Building the Kantorovich potential of five electrons on 10 sites of a square lattice

A finite lattice model has five electrons, at most one per site. The sites are A (3,0), B (2,1), C (3,1), D (4,1), E (2,2), F (3,2), G (0,3), H (1,3), J (2,3), K (2,4):

        A
      B C D
      E F
  G H J
      K

The softened Coulomb pair energy 120/√(r² + 1) is rounded to w = 85, 69, 54, 49, 40, 38, 36, 32, 28, 28, 26 at squared distances r² = 1, 2, 4, 5, 8, 9, 10, 13, 17, 18, 20. The mean occupations are ρ = A 0.2, B 0.3, C 0.2, D 0.2, E 0.5, F 0.4, G 0.6, H 0.9, J 0.8, K 0.9. A plan is a mixture of configurations (lists of occupied sites) with these means, and V is the least mean repulsion of any plan. No quantum state with these occupations has less.

The pair energies are
   B  C  D  E  F  G  H  J  K
A 69 85 69 49 54 28 32 36 28
B    85 54 85 69 40 49 54 38
C       85 69 85 32 40 49 36
D          49 69 26 32 40 32
E             85 49 69 85 54
F                36 49 69 49
G                   85 54 49
H                      85 69
J                         85

Given any potential u on the sites, call a configuration's repulsion minus its sum of u its net energy. If c is the lowest of the 252 net energies, averaging gives V ≥ c + Σ u_i ρ_i. Start from the Hartree potential Σ_{j≠i} w_ij ρ_j, rounded: u = A 197, B 257, C 255, D 204, E 301, F 270, G 232, H 271, J 297, K 237. The lowest is CEGJK, with c = 562 − 255 − 301 − 232 − 297 − 237 = −760, so V ≥ −760 + 1300.8 = 540.8.

If every lowest configuration has at most k electrons in a set S, but ρ(S) > k, raising u on S by δ gains δ(ρ(S) − k), until a fuller configuration ties. Each step scans many sets for an S with a large gain. It lists the configurations that are lowest, then one that ties with them soonest and its present net energy.
1. S = HJK has ρ = 2.6 but gets 2 from CEGJK. BDHJK has 3 there, at 538 − 257 − 204 − 271 − 297 − 237 = −728, so δ = 32. Now u = (197, 257, 255, 204, 301, 270, 232, 303, 329, 269), c = −824, V ≥ 560.
2. S = ABEFGH has ρ = 2.9 but gets 2 from BDHJK, CEGJK. BFGJK has 3 there, at 543 − 257 − 270 − 232 − 329 − 269 = −814, so δ = 10. Now u = (207, 267, 255, 204, 311, 280, 242, 313, 329, 269), c = −844, V ≥ 569.
3. S = GHJK has ρ = 3.2 but gets 3 from BDHJK, BFGJK, CEGJK. CGHJK has 4 there, at 584 − 255 − 242 − 313 − 329 − 269 = −824, so δ = 20. Now u = (207, 267, 255, 204, 311, 280, 262, 333, 349, 289), c = −904, V ≥ 573.
4. S = DEFGHJK has ρ = 4.3 but gets 4 from BDHJK, BFGJK, CEGJK, CGHJK. DEGJK has 5 there, at 523 − 204 − 311 − 262 − 349 − 289 = −892, so δ = 12. Now u = (207, 267, 255, 216, 323, 292, 274, 345, 361, 301), c = −952, V ≥ 576.6.
5. S = EH has ρ = 1.4 but gets at most 1 from BDHJK, BFGJK, CEGJK, CGHJK, DEGJK. CEGHK has 2 there, at 552 − 255 − 323 − 274 − 345 − 301 = −946, so δ = 6. Now u = (207, 267, 255, 216, 329, 292, 274, 351, 361, 301), c = −958, V ≥ 579.
6. S = BEFGHJK has ρ = 4.4 but gets 4 from BDHJK, CEGHK, CEGJK, CGHJK, DEGJK, DEHJK. BFHJK has 5 there, at 616 − 267 − 292 − 351 − 361 − 301 = −956, so δ = 2. Now u = (207, 269, 255, 216, 331, 294, 276, 353, 363, 303), c = −966, V ≥ 579.8.
7. S = ABEGHJ has ρ = 3.3 but gets 3 from BDHJK, BFHJK, CEGHK, CEGJK, CGHJK, DEGJK, DEHJK. AEHJK has 4 there, at 592 − 207 − 331 − 353 − 363 − 303 = −965, so δ = 1. Now u = (208, 270, 255, 216, 332, 294, 277, 354, 364, 303), c = −969, V ≥ 580.1.
8. S = EFGHJK has ρ = 4.1 but gets at most 4 from AEHJK, AFGHJ, BDHJK, BFGHJ, BFHJK, CEGHK, CEGJK, CGHJK, DEGHJ, DEGJK, DEHJK. EFGHK has 5 there, at 594 − 332 − 294 − 277 − 354 − 303 = −966, so δ = 3. Now u = (208, 270, 255, 216, 335, 297, 280, 357, 367, 306), c = −981, V ≥ 580.4.
9. S = ABDGHK has ρ = 3.1 but gets at most 3 from AEHJK, AFGHJ, BFGHJ, BFHJK, CEGHK, CEGJK, CGHJK, DEGHJ, DEGJK, DEHJK, EFGHK. DEGHK has 4 there, at 514 − 216 − 335 − 280 − 357 − 306 = −980, so δ = 1. Now u = (209, 271, 255, 217, 335, 297, 281, 358, 367, 307), c = −984, V ≥ 580.5.

The lowest configurations can now be mixed into ρ, and such a plan attains the bound:
probability | configuration | repulsion | sum of u
0.2 | AEHJK | 49 + 32 + 36 + 28 + 69 + 85 + 54 + 85 + 69 + 85 = 592 | 1576
0.2 | BFHJK | 69 + 49 + 54 + 38 + 49 + 69 + 49 + 85 + 69 + 85 = 616 | 1600
0.2 | CGHJK | 32 + 40 + 49 + 36 + 85 + 54 + 49 + 85 + 69 + 85 = 584 | 1568
0.1 | BFGHJ | 69 + 40 + 49 + 54 + 36 + 49 + 69 + 85 + 54 + 85 = 590 | 1574
0.1 | DEGHK | 49 + 26 + 32 + 32 + 49 + 69 + 54 + 85 + 49 + 69 = 514 | 1498
0.1 | DEGJK | 49 + 26 + 40 + 32 + 49 + 85 + 54 + 54 + 49 + 85 = 523 | 1507
0.1 | EFGHK | 85 + 49 + 69 + 54 + 36 + 49 + 49 + 85 + 49 + 69 = 594 | 1578
Hence V = 0.2·592 + 0.2·616 + 0.2·584 + 0.1·590 + 0.1·514 + 0.1·523 + 0.1·594 = 580.5, which is 69.5 below the mean field, Σ_{i<j} w_ij ρ_i ρ_j = 650. Relative to that 69.5, the gap was 57% initially, 17% after step 2, 2.2% after step 5, 0.58% after step 7 and 0.14% after step 8.

Other starting points would have given:
trial potential | u, rounded | lowest | V ≥ | gap
zero | 0, 0, 0, 0, 0, 0, 0, 0, 0, 0 | ABDGK, ADEGK | 433 | 212%
the Fermi–Amaldi potential, 4/5 of Σ_{j≠i} w_ij ρ_j | 158, 206, 204, 163, 241, 216, 186, 217, 237, 189 | AEFGK, BDEGK, BDGJK | 531.3 | 71%
the potential of ρ less the one unit of charge nearest the site (its own first) | 140, 198, 187, 146, 259, 219, 198, 262, 280, 228 | CEGJK | 564.9 | 22%